Weighted clusters for the transverse-field Ising ferromagnet on a bond-depleted body-centred cubic lattice, J = (−0.3, −0.5, −0.5, −1), h = 2

Spins 1/2 with Pauli matrices X, Y, Z sit on an infinite body-centred cubic lattice with 3/16 of its bonds removed. Its 3D cell has four sites (A1 to A3, B), and B(0,0,1) is B shifted by (0,0,1) cells. Each cell's 13 bonds form four symmetry classes:
class 1, J₁ = −0.3: A1–B(0,0,1), A2–B, A3–B (making three-arm stars)
class 2, J₂ = −0.5: A1–A2, A1–A2(−1,1,0), A1–A3, A1–A3(0,−1,1), A2–A3(0,−1,0), A2–A3(1,−1,1) (making a connected net)
class 3, J₃ = −0.5: A1–A1(1,0,0), A2–A2(1,0,0), A3–A3(1,0,0) (making chains)
class 4, J₄ = −1: B–B(1,0,0) (making chains)
H = Σ J ZᵢZⱼ − h Σ Xᵢ counts each bond once, with h = 2. Bound the ground-state energy per site, e.

Bounds are rounded outwards (lower ones down, upper ones up). Gaps and percentages come from the printed numbers.

Let z₁, z₂, z₃, z₄ be the means of ⟨ZZ⟩ over each class and x(A), x(B) those of ⟨X⟩ over each letter's sites. Then e = −0.225 z₁ − 0.75 z₂ − 0.375 z₃ − 0.25 z₄ − 1.5 x(A) − 0.5 x(B). A site's X term anticommutes with its half of its bonds, of norm 1.65 at an A site and 1.45 at a B site. Their squares add, so e ≥ −(3/4)√(2² + 1.65²) − (1/4)√(2² + 1.45²) ≥ −2.5622.

Any state bounds e from above. These repeat a unit along the given cell vectors, perhaps with commuting or disjoint gates on top, so that interval arithmetic can evaluate them on the infinite lattice.
optimized unit | repeated by | e ≤
four unentangled spins | (1,0,0) (0,1,0) (0,0,1) | −2.2265
four spins with 13 commuting gates exp(−iθSᶻSᶻ), one a bond, in local axes | (1,0,0) (0,1,0) (0,0,1) | −2.2407
one 15-site and one 5-site cluster | (2,1,−1) (2,−1,0) (1,0,1) | −2.2354
one 16-site cluster joined by four 4-site gates | (2,−1,0) (1,1,−1) (1,0,1) | −2.2397

For Anderson's cluster bound, spread one cell's total couplings, −0.9 for z₁, −3 for z₂, −1.5 for z₃, −1 for z₄, −6 for x(A) and −2 for x(B), over the matching terms in a cluster, to make an operator W. Averaged over its symmetry copies, ⟨W⟩ = 4e in the ground state, so e ≥ λ/4 for its lowest eigenvalue λ. The weights can be tuned, and other terms added with weights that cancel over equivalent places, since neither changes that average. These are five of 38 clusters tried with tuned weights, each the best trade-off of bound and simplicity in its size range, except IV, picked as a weaker contrast:
I, A1 with six of its seven neighbours and one further site: A1, A1(−1,0,0), B(0,0,1), B(−1,0,1), A2(−1,1,0), A3(0,−1,1), A2, A3
II, a class-1 bond with eight of its ten neighbours: A1, B(0,0,1), A1(1,0,0), B(1,0,1), B(−1,0,1), A1(−1,0,0), A2(−1,1,0), A3(0,−1,1), A2, A3
III, a class-1 bond with nine of its ten neighbours: A1, B(0,0,1), B(−1,0,1), A1(−1,0,0), A1(1,0,0), A2(−1,1,0), A3(0,−1,1), A2(0,0,1), A3(0,0,1), A2, A3
IV, B with four of its five neighbours and six further sites: B, B(1,0,0), A2, A3, A1(0,0,−1), A1, A3(0,−1,0), A2(−1,1,−1), A2(1,0,0), A3(1,0,0), A1(1,0,−1)
V, A1 with its seven neighbours and four further sites: A1, A1(−1,0,0), A1(1,0,0), B(0,0,1), A2(−1,1,0), A3(0,−1,1), B(−1,0,1), A2, A3, A2(−1,0,0), A3(−1,0,0), B(1,0,1)

The table has certified lower bounds on e, with the number of free weights in brackets. The gap is from a row's best bound to the best trial state's energy, relative to that energy's magnitude, 2.2407.
cluster | sites | bonds by class | equal weights | tuned weights | added pair terms | added three-site terms | gap | seconds
I | 8 | 2+4+1+1 | −2.4214 | −2.2942 (6) | −2.2932 (13) | none free | 2.3% | 0.5
II | 10 | 3+4+2+2 | −2.3877 | −2.2674 (11) | −2.2664 (36) | −2.2661 (71) | 1.1% | 13
III | 11 | 4+6+2+1 | −2.3816 | −2.2736 (11) | −2.2703 (45) | not run | 1.3% | 9
IV | 11 | 6+6+3+1 | −2.3297 | −2.2966 (4) | −2.2939 (9) | −2.2937 (17) | 2.4% | 2
V | 12 | 3+8+4+2 | −2.3222 | −2.2614 (15) | −2.2572 (58) | not run | 0.74% | 25
On V, tuned weights close 75% of the gap from −2.3222 and added pair terms 5.2%. The 10 sites of II beat the 11 of IV by 0.0276.

Number the sites of II from 1 to 10. Each row's terms share its weight evenly.
for | terms | equal weight | mean in a ground state of that W | tuned weight
z₁ | 1–2 | −0.3 | 0.588 | −0.9
z₁ | 3–4 | −0.3 | 0.423 | 0
z₁ | 5–6 | −0.3 | 0.423 | 0
z₂ | 1–7, 1–8 | −1.5 | 0.569 | −1.5
z₂ | 1–9, 1–10 | −1.5 | 0.569 | −1.5
z₃ | 1–3 | −0.75 | 0.622 | −0.7
z₃ | 1–6 | −0.75 | 0.622 | −0.8
z₄ | 2–4 | −0.5 | 0.509 | −0.5
z₄ | 2–5 | −0.5 | 0.509 | −0.5
x(A) | 1 | −6/7 | 0.408 | −3.6
x(A) | 3 | −6/7 | 0.753 | −0.4
x(A) | 6 | −6/7 | 0.753 | −0.4
x(A) | 7, 8 | −12/7 | 0.811 | −0.8
x(A) | 9, 10 | −12/7 | 0.811 | −0.8
x(B) | 2 | −2/3 | 0.704 | −1.4
x(B) | 4 | −2/3 | 0.811 | −0.3
x(B) | 5 | −2/3 | 0.811 | −0.3
Equal weights let x(A) be 0.408 on site 1 but 0.811 on the equivalent site 9. Tuning gives these two terms the weights −3.6 and −0.40, and both means become 0.700 in a mixture of the tuned W's lowest states. With these rounded weights, interval Cholesky factorization proves W ≥ −9.0711, so e ≥ −2.2678. The table's −2.2674 comes from a separate certificate, with the weights tuned to seven decimals.

That optimum still tells apart operators that the lattice makes equivalent. Added terms equalize the set below, the best of up to four tried, using two of the 25 further free weights.
added terms | mean beforehand | weight
Y₁Y₂ | −0.079 | −0.18
Y₃Y₄ | −0.047 | 0.07
Y₅Y₆ | −0.047 | 0.11
The 17 earlier weights are now −1.13, 0.08, 0.15, −1.5, −1.5, −0.76, −0.74, −0.51, −0.49, −3.68, −0.38, −0.32, −0.81, −0.81, −1.64, −0.21, −0.15. With this rounding, W ≥ −9.0662, so e ≥ −2.2666, a gain of 0.0012. The table's −2.2664 comes from a separate certificate, with all 36 free weights tuned to seven decimals.

The best lower bound is the table's entry for V with added pair terms, whose certificate isn't printed. So −2.2572 ≤ e ≤ −2.2407, which is 0.0142 to 0.0307 below the unentangled state's −2.2265. Quantum Monte Carlo on 1440 sites at temperature 1/10 gives an uncertified −2.2421 ± 0.0008.
uncertified mean | optimum of cluster V | best trial state | difference × coefficient in e
z₁ | 0.4672 | 0.5360 | −0.0155
z₂ | 0.5492 | 0.6059 | −0.0425
z₃ | 0.5484 | 0.6059 | −0.0216
z₄ | 0.4996 | 0.5267 | −0.0068
x(A) | 0.6872 | 0.6332 | 0.0810
x(B) | 0.7574 | 0.7140 | 0.0217
The last column adds up to 0.0163, which differs from cluster V's gap of 0.0165 owing to rounding.

Retuning cluster II, without added terms, at other values of h gives these bounds, beside some of its uncertified means:
h | e ≥ | x(A) | x(B)
0.5 | −1.6393 | 0.15 | 0.17
1 | −1.7584 | 0.31 | 0.35
1.5 | −1.9627 | 0.48 | 0.56
2.5 | −2.6689 | 0.86 | 0.90
3 | −3.1213 | 0.93 | 0.95
4 | −4.0780 | 0.97 | 0.98
Used as a trial state at another h, the original ground state has energy e + (−0.75 x(A) − 0.25 x(B))(h − 2), which can't be below that row's bound. Since e ≤ −2.2407, h = 2.5 gives 0.75 x(A) + 0.25 x(B) ≤ (−2.6689 + 2.2407)/(−0.5) ≤ 0.857 and h = 1.5 gives 0.75 x(A) + 0.25 x(B) ≥ (−1.9627 + 2.2407)/0.5 ≥ 0.556.